Contact forces on a line: energy bounds for AAABBB with masses 1 : 2

Particles on a continuous line, at zero total momentum, have H = Σpᵢ²/2mᵢ − Σgᵢⱼ δ(xᵢ − xⱼ), with ħ = 1, masses m_A = 1 and m_B = 2, and couplings g_AA = 3, g_AB = 1 and g_BB = 0. Like particles are bosons. Bound the bottom E of the spectrum of AAABBB, and test its stability.

Bounds given as decimals are rounded outwards (lower ones down, upper ones up), and decimal values of ε down. Percentages come from the printed numbers.

Pairs. If the kinetic energy is shared out as Σaᵢⱼpᵢⱼ², with pᵢⱼ conjugate to xᵢ − xⱼ, each attractive pair contributes at least −g²/4a. With μ the reduced mass, the naive a = 1/(10μ) drops the pairs' overall motion, and Hall and Post's a = (mᵢ + mⱼ)/(2μΣm) does not. Their optimized version also mixes spectators' momenta into each pᵢⱼ (particles are numbered alphabetically). Percentages are gaps to the best upper bound, relative to its size.
The attractive pairs AA and AB get a = (1/5, 3/20) and E ≥ 3 × (−45/4) + 9 × (−5/3) = −195/4 (169%), or a = (2/9, 1/4) and E ≥ 3 × (−81/8) + 9 × (−1) = −315/8 (117%). With p₁₂ = (p₁ − p₂)/2 and p₁₄ = (p₁ − p₄)/2 + (1/7)(p₂ + p₃) + (11/98)(p₅ + p₆), the shares can be a = (0.5534, 0.2219), rounded down, and E ≥ −22.34 (23%).

Orderings. Cut space into the orderings of the particles, and split each contact's g into shares y and y′ for the two orderings that meet there. In one ordering, give the particles numbers u that step up by y from left to right. Completing the squares |∂ᵢΨ + 2mᵢuᵢΨ|², with Σmu shifted to 0, absorbs those shares and leaves the energy ε = −2[Σmu² − (Σmu)²/Σm], so E ≥ min ε. One choice is y = g/2. Another is Barta's, 2mᵢuᵢ = −∂ᵢ ln ψ for ψ = exp(−Σκᵢⱼ|xᵢ − xⱼ|) with κ = μg, and then ε is ψ's local energy. Mirror images are counted together.
Here κ = 3/2 (AA), 2/3 (AB) and 0 (BB).
ordering | ε for y = g/2 | 2mu from ψ | its ε
AAABBB | −25 | −5, −2, 1, 2, 2, 2 | −18
AABABB | −145/9 | −5, −2, 2/3, 7/3, 2, 2 | −58/3
AABBAB | −13 | −5, −2, 2/3, 2/3, 11/3, 2 | −202/9
AABBBA | −73/9 | −5, −2, 2/3, 2/3, 2/3, 5 | −82/3
ABAABB | −27 | −5, −2/3, −2/3, 7/3, 2, 2 | −158/9
ABABAB | −13 | −5, −2/3, −2/3, 2/3, 11/3, 2 | −62/3
ABABBA | −61/9 | −5, −2/3, −2/3, 2/3, 2/3, 5 | −230/9
ABBAAB | −208/9 | −5, −2/3, −2/3, 2/3, 11/3, 2 | −62/3
BAAABB | −481/9 | −2, −11/3, −2/3, 7/3, 2, 2 | −38/3
BAABAB | −292/9 | −2, −11/3, −2/3, 2/3, 11/3, 2 | −142/9
Halving is limited by BAAABB, where u = (0, 1/2, 2, 7/2, 4, 4) and E ≥ −2[161/2 − 22²/9] = −481/9 (195%). Barta's choice is limited by AABBBA, and gives E ≥ −82/3 (51%).

Best shares. Maximizing min ε, with y + y′ ≥ g at each contact, is a convex problem, whose solution is rounded here. The last column compares its multipliers with the orderings' probabilities in the best one-term trial state, each rounded so that they add up to 1.
ordering | y | ε | probability
AAABBB | 1.5, 1.5, 0.03, 0, 0 | −18.37 | 0.120 / 0.112
AABABB | 1.5, 0.92, 0.97, −0.34, 0 | −18.46 | 0.108 / 0.101
AABBAB | 1.5, 0.91, 0, 1.34, −0.7 | −18.40 | 0.093 / 0.081
AABBBA | 1.5, 0.9, 0, 0, 1.7 | −18.36 | 0.070 / 0.050
ABAABB | 1.84, 0.08, 1.5, −0.39, 0 | −18.45 | 0.108 / 0.108
ABABAB | 1.82, 0.09, 0.5, 1.39, −0.76 | −18.50 | 0.094 / 0.088
ABABBA | 1.8, 0.1, 0.5, 0, 1.76 | −18.44 | 0.074 / 0.054
ABBAAB | 1.78, 0, 0.5, 1.5, −0.8 | −18.44 | 0.093 / 0.088
BAAABB | −0.84, 1.5, 1.5, −0.4, 0 | −18.32 | 0.126 / 0.176
BAABAB | −0.82, 1.5, 0.5, 1.4, −0.78 | −18.44 | 0.114 / 0.142
So E ≥ −18.50, and with six decimals in y, E ≥ −18.42 (1.7%, 0.1 s).

Upper bounds. The state exp(−Σ c × gap between neighbours) is continuous if each rate c depends only on the two groups that the gap separates, and an ordering then has weight Π1/c, as does its mirror image.
Barta's ψ has c = 5 (A|AABBB), 2 (B|AAABB), 7 (AA|ABBB), 17/3 (AB|AABB), 4 (BB|AAAB), 6 (AAA|BBB) and 19/3 (AAB|ABB), and the weighted mean of its ε gives E ≤ −17.35. Rates (4.7, 2.9, 6.8, 6.3, 5.1, 6.3, 7) give −18.01, and a sum of six such terms gives −18.11 (6.0 s).

Result. The same method bounds the fragments, whose energies are the break-up thresholds. For the whole cluster, −18.42 ≤ E ≤ −18.11. The thresholds obey E(AAABB) ≥ −15.08, E(AAAB) + E(BB) ≥ −11.92, E(BBB) + E(AAA) ≥ −9.00 and E(AABBB) ≥ −6.63, and the rest are no lower than the last, so AAABBB is stable by at least 3.0.